The spatial extent of MgCl⁺ from density matrices under an energy cap

MgCl⁺ has a bond of 2.12 Å, with z pointing from Mg to Cl. Ĥ is the Coulomb Hamiltonian of 8 electrons (20 more are frozen) in 8 orbitals: 7σ² 8σ² 3π⁴ of Hartree–Fock (RHF) in cc-pVTZ, and the 4 virtual combinations closest to the ANO-RCC-MB space. Its rounded integrals define a finite-basis problem, not the continuum one. Energies are in mEh, with totals counted from E(RHF) = −658.927 Eh. The Fock levels are 7σ −1222 (88% on Cl), 8σ −665 (89% on Cl), 3π −621 (95% on Cl), 9σ −265 (96% on Mg), 4π −129 (95% on Mg) and 10σ 17 (81% on Mg). Percentages are uncertified weights of orbitals on atoms and, below, of vectors in excitations i → a of the RHF determinant (only the largest are listed).

ψ is the lowest of 492 ¹A₁ states (in C₂v), and A is the spatial extent, Σr² over the 8 active electrons, about the centre of nuclear charge (in a₀²). Operators are projected on these states. Enclose ⟨A⟩ in ψ by semidefinite programs over the 352 elements of the one- and two-electron density matrices, given the electron number N, the spin S and an upper bound U on the energy. Bounds are rounded outwards. Widths are taken from the printed bounds; other table entries, intermediate steps and diagnostics use unrounded values.

The one-electron matrix of A has the rounded eigenvalues 2.7, 6.5 (×2), 8.5, 13.6, 23.2 (×2), 31.3. Filling the unrounded ones from either end with 4 pairs gives A₋ = 48 ≤ A ≤ A₊ = 183. Shell by shell, RHF gives 2×5.131 (7σ) + 2×6.974 (8σ) + 4×6.690 (3π) ≈ 50.97. Every state has ⟨O†O⟩ ≥ 0 for O ~ aa (D), a†a† (Q) and a†a (G), and ⟨O†O + OO†⟩ ≥ 0 for aaa (T1) and a†aa (T2). For O ~ a†a that keep its spin and spatial symmetry, the eigenstate ψ also obeys 8 Brillouin equations ⟨[Ĥ, O]⟩ = 0 (B) and, being the lowest, stability, ⟨[O†, [Ĥ, O]]⟩ ≥ 0 (St). So ⟨A⟩ lies between the extremes of A over all density matrices that pass these tests and have ⟨Ĥ⟩ ≤ U; no gap is needed. With U = −11.99, from full CI, verified dual solutions give these intervals, whose widths are in units of 0.808, the distance from RHF's 50.971 to the uncertified true 51.779:
conditions | largest block | seconds | energy ≥ | ⟨A⟩ | width
D and occupations ≤ 2 | 16 | 0.46 | −1466 | [48, 125] | 95
DQ | 16 | 0.77 | −39 | [50, 64] | 17
DQG | 24 | 1.9 | −12.19 | [51.50, 52.13] | 0.78
DQG + B | 24 | 1.6 | −12.19 | [51.63, 51.99] | 0.45
DQG + T1 + T2 | 160 | 37 | −12.005 | [51.70, 51.87] | 0.21
DQG + T1 + T2 + B | 160 | 34 | −12.005 | [51.737, 51.826] | 0.11

B removes 43% of the DQG width. It cannot raise the energy bound, since the relaxed set is closed under orbital rotations. T1 and T2 take the distance from that bound to U from 0.2 to 0.015, for which a square-root law predicts a width of 0.63×√(0.015/0.2) ≈ 0.17; it is 0.17. Keeping occupations between 0 and 2, DQG + B gives [51.55, 52.32] without D, [51.4, 52.6] without Q and [51, 63] without G.

On states of this N and S, with the squares O†O sorted by O's spin, the DQG certificates read, with rounded multipliers, A − 51.50 ⪰ 0.751(U − Ĥ) + squares, whose mean in ψ includes 66% from singlet G, 13% from triplet G and 5.7% from singlet D; and 52.13 − A ⪰ 0.873(U − Ĥ) + squares, whose mean in ψ includes 68% from singlet G, 10% from triplet G and 8.0% from singlet D. DQG's extreme one-electron density matrices (uncertified) differ most in:
element | of A | at the minimum | in ψ | at the maximum
8σ–9σ | 2.1 | 0.029 | 0.050 | 0.075
3π–4π | 1.6 | 0.020 | 0.031 | 0.043
8σ–10σ | 1.2 | −0.016 | −0.005 | 0.005
7σ–9σ | 1.1 | −0.003 | 0.001 | 0.005
The minimum has |⟨[Ĥ, O]⟩| = 12 for the rotation of 8σ into 9σ, and a violated doublet T2 condition, led by a†(7σ) a(7σ) a(10σ). The maximum has |⟨[Ĥ, O]⟩| = 13 for the rotation of 8σ into 9σ, and a violated doublet T2 condition, led by a†(4π) a(3π) a(10σ).

Looser caps give these intervals, beside the extremes over genuine states under the same cap:
cap U | all ¹A₁ states (uncertified) | DQG | DQG + B | DQG + B + St
none | – | [48, 183] | [50, 180] | [50, 132]
0 (RHF) | [50.0, 55.0] | [49.9, 55.1] | [50.9, 53.9] | [50.9, 53.9]
−11.2 (CISD) | [51.2, 52.5] | [51.1, 52.6] | [51.45, 52.24] | [51.45, 52.24]
−11.99 (full CI) | [51.73, 51.83] | [51.50, 52.13] | [51.63, 51.99] | [51.63, 51.99]

Under the RHF and CISD caps, DQG + B gives a narrower interval than perfect knowledge of which density matrices belong to states would. With no cap, B and St leave 61% of DQG's interval, and B alone 96%. The RHF value, 50.9707, is first excluded by DQG, and DQG + T1 + T2 + B proves that correlation in this space raises ⟨A⟩ by 0.766 to 0.856 a₀².